Ground state of 19 particles with the Yukawa repulsion exp(−r)/r on a spherical cap

19 identical classical particles lie on the part z ≥ −1/2 of the sphere ρ² + z² = 1 (ρ is the distance from the z axis). Each of the 171 pairs adds v = exp(−r)/r, with r the straight-line distance. Enclose the lowest energy E₀ over all configurations.

Bounds, including the cost of any other n, are rounded outwards (lower ones down, upper ones up). Gaps come from the printed bounds.

The tangent in r² at r = 1.45 gives v ≥ 0.35994 − 0.094256r² (rounded outwards). All points lie in a ball of squared radius 1, so Σ_pairs r² ≤ 361, and E₀ ≥ 27.5. A regular 19-gon at ρ = 1 has the distances 0.329, 0.649, 0.952, 1.228, 1.471, 1.674, 1.832, 1.939, 1.993. Unrounded, they give v = 2.19, 0.804, 0.406, 0.238, 0.156, 0.112, 0.0874, 0.0742, 0.0684, so E₀ ≤ 78.6.

The best of 600 numerical descents (point group Cs), with its particles grouped by place on the meridian, and with distances and energies from the unrounded positions:
particles | ρ | z | azimuths φ (°) | nearest r | Σv within
4 | 0.54 to 0.55 | 0.83 to 0.84 | 22 111 202 293 | 0.76 to 0.77 | 3.023
7 | 0.96 to 0.98 | 0.21 to 0.29 | 49 100 152 202 252 304 354 | 0.76 to 0.83 | 5.187
8 | 0.866 | −0.5 | 0 44 88 134 179 225 270 315 | 0.65 to 0.66 | 9.562
Pairs between rows add 8.460 (1 with 2), 3.809 (1 with 3), 12.813 (2 with 3). The total, verified and rounded up, gives E₀ ≤ 42.854.

Let K(x, x′) = Σ_m K_m(s, s′) cos m(φ − φ′), s being the place on the meridian. If each K_m is a positive semidefinite form in a few functions of s, then Σ_ij K, with i = j included, is a sum of squares. Subtracting it and sharing the one-body terms among the pairs gives E₀ ≥ 171 min [v − 2K(x, x′) + W(x) + W(x′)] with W = −K(x, x)/18. With functions adapted to the trial configuration above, a semidefinite program picks K at sampled positions, and the minimum is then bounded rigorously on small cells that cover all positions. Its dual, the relaxed optimum, is a pair distribution that no configuration need have. The table gives its (uncertified) particle count and mean z in zones cut midway between the rows above. Gaps are relative to 19a|v′(a)| = 20.6, with a = 0.760 the median nearest distance.
functions for m = 0, 1, … | relaxed optimum | lower bound | gap | seconds
4 2 1 1 | 7.74 at 0.64, 0.32 at 0.38, 10.94 at −0.5 | 33.89 | 44% | 4.5
5 3 3 2 1 | 2 at 0.91, 7.87 at 0.42, 9.13 at −0.5 | 40.66 | 11% | 5.3
7 5 4 4 3 2 1 | 4.09 at 0.81, 7 at 0.25, 7.91 at −0.5 | 42.521 | 1.6% | 8.2
9 7 7 6 5 5 4 3 2 1 | 3.99 at 0.84, 7.4 at 0.24, 7.61 at −0.5 | 42.754 | 0.49% | 9.5
12 10 9 9 8 7 7 6 5 5 4 3 2 1 | 3.98 at 0.84, 7.41 at 0.24, 7.61 at −0.5 | 42.766 | 0.43% | 16

A harmonic costs nothing on a thin ring where its own sum vanishes. On the trial's largest row, the unrounded angles give Σ_ij cos m(φ − φ′) = 0.01, 3×10⁻⁵, 0.004, 0.005, 0.01, 6×10⁻⁵, 0.31, 63.12, 0.51, 0.001, 0.07, 0.04, 0.06 for m = 1 to 13. Of the best kernel's gap of 0.088 (with shares from unrounded values), 61% is the trial's Σ_ij K, led by m = 0 (24%), m = 7 (16%) and m = 8 (12%). Passing from sampled positions to whole cells loses 12%, and the rest is pairs above the minimum.

The number n of particles with z > cos(13π/24) ≈ −0.131 is 11 in the trial and 11.39 in the best kernel's relaxed optimum. Once n is fixed, pairs with two, one or no particles there can have separate minima. For n = 11 a new kernel gives 55 × 0.239955 + 88 × 0.254668 + 28 × 0.257179 ≥ 42.809. One more kernel is made for n = 0 to 10 together and one for n = 12 to 19 together (57 s in all), and each n takes the best bound from any kernel, the earlier ones included:
n | E, at least
0 to 8 | 43.397
9 | 43.205
10 | 43.000
11 | 42.809
12 | 42.869
13 | 43.130
14 to 19 | 43.353
Every ground state thus has n = 11, and any other n costs at least 0.015 more. In all, 42.809 ≤ E₀ ≤ 42.854, a gap of 0.22% against the tangent's 75%.